Where are the electrons of Rb²⁷⁺?

Rb²⁷⁺ (neon-like rubidium) has 10 electrons and a fixed nucleus, with H = Σᵢ(−½∇ᵢ² − 37/rᵢ) + W (continuum, nonrelativistic, atomic units), where W sums 1/rᵢⱼ over 45 pairs. Let n count the electrons within R of the nucleus. Bound ⟨n⟩ in an exact ground state, of energy E, for R = 0.059, 0.15 and 0.24 bohr.

Bounds are rounded outwards (lower ones down, upper ones up). The gap and percentages come from the printed numbers.

The Hartree–Fock determinant 1s² 2s² 2p⁶ ¹S gives E ≤ −2429.1. So for any number t, a lower bound L on H + tn gives, in the ground state, t⟨n⟩ ≥ L − E ≥ L + 2429.1. Smearing the 10 electrons to Gaussians of width s lowers their repulsion, and their difference from a screening charge (charges q shaped like exp(−r²/a²)) has a positive Coulomb energy. Dropping that square gives Onsager's inequality W ≥ Σᵢu(rᵢ) − D, with u(r) = maxₛ[Σq erf(r/√(a² + s²))/r − 1/(√(2π)s)] and D = ΣΣqq′/√(π(a² + a′²)). That leaves independent electrons, whose lowest levels we add up. At t = 0, (q, a) = (1.45, 0.039), (3.76, 0.1), (4.78, 0.19) gives D ≤ 317.98 (the unrounded sum of self-energies near 21.5, 56.4, 48.0 and cross terms near 57.3, 40.3, 94.5). At a few radii, with one term for each Gaussian and the smeared electron's self-energy last, adding the terms as rounded:

r | best s | u(r) | screened charge 37 − ru
0.02 | 0.029 | 32 + 40 + 28 − 14 = 86 | 35.3
0.05 | 0.037 | 23.5 + 37.1 + 27.3 − 10.8 = 77.1 | 33.1
0.1 | 0.055 | 14.0 + 29.5 + 25.1 − 7.3 = 61.3 | 30.9
0.2 | 0.095 | 7.2 + 18.0 + 19.5 − 4.2 = 40.5 | 28.9
0.5 | 0.26 | 2.88 + 7.44 + 9.29 − 1.53 = 18.08 | 28.0

Lower bounds on the filled levels of −½∇² − 37/r + u are 1s² −604.68, 2s² −122.90, 2p⁶ −117.64, so E ≥ −2161.00 − 317.98 ≥ −2479.0. That gap, 49.9 or 2.1% of the upper bound's size, gets divided by t, so t can't be small, while a large t distorts the atom.

The term tn is a barrier of radius R for t > 0, which bounds the count from below, and a well for t < 0, which bounds it from above. The screening is refitted each time. The table has the best t of a round series, and, if that gives information, a smaller and a larger one.

R | t | L | count
0.059 | 150 | −2192.3 | ≥ 1.57
0.059 | 300 | −1937.2 | ≥ 1.63
0.059 | 700 | −1473.0 | ≥ 1.36
0.059 | −100 | −2689.1 | ≤ 2.60
0.059 | −200 | −2917.1 | ≤ 2.44
0.059 | −500 | −3764.9 | ≤ 2.68
0.15 | 30 | −2306.3 | ≥ 4.09
0.15 | 70 | −2110.9 | ≥ 4.54
0.15 | 150 | −1820.8 | ≥ 4.05
0.15 | −30 | −2673.0 | ≤ 8.13
0.15 | −70 | −2958.4 | ≤ 7.57
0.15 | −150 | −3594.3 | ≤ 7.77
0.24 | 20 | −2301.9 | ≥ 6.36
0.24 | 50 | −2055.0 | ≥ 7.48
0.24 | 100 | −1746.3 | ≥ 6.82
0.24 | −100 | −3421.4 | ≤ 9.93
0.24 | −200 | −4395.4 | ≤ 9.84
0.24 | −500 | −7360.1 | ≤ 9.87

For the barrier of height 50 and radius 0.24, (q, a) = (1.7, 0.042), (3.67, 0.12), (4.57, 0.24) gives D ≤ 268.83 and, per electron, the lower bounds 1s² −563.57, 2s² −88.78, 2p⁶ −80.23, so H + tn ≥ −1786.08 − 268.83 ≥ −2055.0. Hence ⟨n⟩ ≥ (−2055.0 + 2429.1)/50 ≥ 7.48. Keeping the screening of t = 0 would give only 7.40.

For the well of depth 200 and radius 0.24, (q, a) = (1.46, 0.038), (4.11, 0.098), (4.45, 0.16) gives D ≤ 359.51 and, per electron, the lower bounds 1s² −797.51, 2p⁶ −305.22, 2s² −304.74, so H + tn ≥ −4035.82 − 359.51 ≥ −4395.4. Hence ⟨n⟩ ≤ (−4395.4 + 2429.1)/(−200) ≤ 9.84.

Taking the best rows, and that the count lies between 0 and 10:

R | subshells with ⟨r⟩ < R | determinant's count | certified count | enclosed charge 37 − ⟨n⟩
0.059 | 1s | 2.00 | 1.63 to 2.44 | 34.56 to 35.37
0.15 | 1s | 6.01 | 4.54 to 7.57 | 29.43 to 32.46
0.24 | 1s 2s 2p | 8.95 | 7.48 to 9.84 | 27.16 to 29.52

The intervals span 41%, 50% and 26% of the determinant's counts. On average at most 2.52 electrons lie beyond 0.24 bohr, and at least 0.16 do.